When does a Dirac level dive? Critical couplings of the softened Coulomb field (1 − e^(−10r))/r in two dimensions

In the continuum in two dimensions (ħ = c = 1, unit mass), the radial Dirac equations are G′ + κG/r = (1 + E − V)F and F′ − κF/r = (1 − E + V)G. Here V = −ζf, with f = (1 − e^(−10r))/r. For κ = −1/2, 1/2 and −3/2, bound the ζ at which the lowest level reaches the lower continuum, E = −1. Errors are relative to that ζ.

Bounds are rounded outwards (lower ones down, upper ones up). Errors come from the printed numbers.

At E = −1, eliminating F leaves the form ∫[(G′ + κG/r)²/(ζf) + (2 − ζf)G²] dr, which is positive until the level dives. Completing the square with any y(r) gives ζ ≥ inf L, where L = (2 + y′ − 2κy/r)/((1 + y²)f). Setting the form to zero for a trial G, with averages in G², gives ζ ≤ (1 + √(1 + PK))/P, with P = ⟨f⟩ and K = ⟨(G′/G + κ/r)²/f⟩. From a simple start, and with coefficients from convex optimization, each step adds the term that does best and can be rounded and proved in interval arithmetic, with near ties going to the shorter formula. A few of the others, picked by rank, are compared with it, using unrounded and uncertified optima. The tables give L at a few radii, the lower bound's error, and the time to round and prove it. Errors are measured from the middle of a validated node count's interval.

Take κ = −1/2.
1. With y = 0.7, L = (2 + 0.7/r)/(1.49f) ≥ 0.85, tightest at r ≈ 0.18.
2. Adding 1/(0.5 + r) removes 96% of the error. That gain would be 95% as large with e^(−2r) and 49% with r/(0.1 + r). With y = 2.14 − 1.054/(0.5 + r), y′ + y/r = 2.14/r − 2.108/(r(1 + 2r)²) and L ≥ 1.202, tightest at r ≈ 0.35.
3. Adding r/(0.25 + r²) removes 64% of the error. That gain would be 82% as large with r e^(−2r) and 7.4% with e^(−20r). With y = 2.43 − 1.2023/(0.5 + r) − 0.107r/(0.25 + r²), y′ + y/r = 2.43/r − 2.4046/(r(1 + 2r)²) − 0.856/(1 + 4r²)² and L ≥ 1.2119, tightest at r ≈ 0.059, 0.23 and 0.72.
4. Adding r/√(0.0025 + r²) removes 32% of the error. That gain would be 94% as large with √r and 33% with r e^(−10r). With y = 2.42 − 1.207/(0.5 + r) − 0.111r/(0.25 + r²) + 0.0175r/√(0.0025 + r²), y′ + y/r = 2.42/r − 2.414/(r(1 + 2r)²) − 0.888/(1 + 4r²)² + 0.7(1 + 200r²)/(1 + 400r²)^(3/2) and L ≥ 1.2137, tightest at r ≈ 0.039, 0.22 and 0.74.
A node count gives 1.21755 < ζ < 1.21756.
step | L(0.02) | L(0.093) | L(0.24) | L(0.55) | L(2) | error | time
1 | 2.74 | 0.98 | 0.87 | 1.21 | 3.15 | 30% | 6 ms
2 | 1.258 | 1.208 | 1.206 | 1.211 | 1.532 | 1.3% | 40 ms
3 | 1.2525 | 1.2135 | 1.2122 | 1.2141 | 1.374 | 0.46% | 0.1 s
4 | 1.2162 | 1.2158 | 1.2138 | 1.2161 | 1.371 | 0.32% | 0.2 s
G = √r e^(−2.9r) has P = 290/79 ≈ 3.67089 and K = ⟨2.9²/f⟩ ≈ 3.10548, so ζ ≤ 1.232 (1.2%).

Take κ = 1/2.
1. With y = −0.7, L = (2 + 0.7/r)/(1.49f) ≥ 0.85, tightest at r ≈ 0.18.
2. Adding 1/√r removes 92% of the error. That gain would be 93% as large with 1/(0.1 + r). With y = 1.14 − 0.794/√r, y′ − y/r = −1.14/r + 1.191/r^(3/2) and L ≥ 1.549, tightest at r ≈ 0.088 and 0.44.
3. Adding r/√(0.04 + r²) removes 64% of the error. That gain would be 64% as large with r e^(−2r). With y = 2.5 − 1.096/√r − 0.955r/√(0.04 + r²), y′ − y/r = −2.5/r + 1.644/r^(3/2) + 0.955r²/(0.04 + r²)^(3/2) and L ≥ 1.59, tightest at r ≈ 0.050, 0.20 and 0.59.
A node count gives 1.61273 < ζ < 1.61274.
step | L(0.02) | L(0.085) | L(0.22) | L(0.53) | L(1) | error | time
1 | 2.74 | 1.02 | 0.86 | 1.19 | 1.81 | 47% | 6 ms
2 | 1.922 | 1.551 | 1.584 | 1.560 | 1.832 | 4.0% | 50 ms
3 | 1.710 | 1.604 | 1.591 | 1.592 | 1.678 | 1.4% | 0.1 s
G = r^(3/2) e^(−4.7r) has P = 7603190/2738019 ≈ 2.77689 and K = ⟨(2/r − 4.7)²/f⟩ ≈ 4.34554, so ζ ≤ 1.662 (3.1%). G = r² e^(−7.3√r) has P ≈ 2.57992 and K = ⟨(2.5/r − 3.65/√r)²/f⟩ ≈ 3.51061, so ζ ≤ 1.6169 (0.26%).

Take κ = −3/2.
1. With y = 0.8, L = (2 + 2.4/r)/(1.64f) ≥ 1.92, tightest at r ≈ 0.28.
2. Adding r/(0.5 + r) removes 98% of the error. That gain would be 95% as large with e^(−2r). With y = 0.04 + 2.018r/(0.5 + r), y′ + 3y/r = 0.12/r + 8.072(2 + 3r)/(1 + 2r)² and L ≥ 2.229, tightest at r ≈ 0.12 and 0.39.
3. Adding √r removes 51% of the error. That gain would be 76% as large with ln(1 + 5r). The constant drops out. With y = 1.7r/(0.5 + r) + 0.296√r, y′ + 3y/r = 6.8(2 + 3r)/(1 + 2r)² + 1.036/√r and L ≥ 2.2319, tightest at r ≈ 0.19 and 0.70.
A node count gives 2.23469 < ζ < 2.23470.
step | L(0.07) | L(0.17) | L(0.32) | L(0.61) | L(1) | error | time
1 | 3.08 | 2.04 | 1.93 | 2.21 | 2.68 | 14% | 9 ms
2 | 2.2396 | 2.2302 | 2.2293 | 2.2318 | 2.2626 | 0.25% | 40 ms
3 | 2.2454 | 2.2322 | 2.2331 | 2.2324 | 2.2393 | 0.13% | 50 ms
G = r^(3/2) e^(−5.2r) has P = 1196780/397953 ≈ 3.00734 and K = ⟨5.2²/f⟩ ≈ 10.8258, so ζ ≤ 2.259 (1.1%). G = r^(5/2) e^(−9.6√r) has P ≈ 2.90329 and K = ⟨(1/r − 4.8/√r)²/f⟩ ≈ 10.0788, so ζ ≤ 2.2393 (0.21%).

The local and trial bounds alone prove that κ = −1/2 dives before κ = 1/2, and prove that κ = 1/2 dives before κ = −3/2.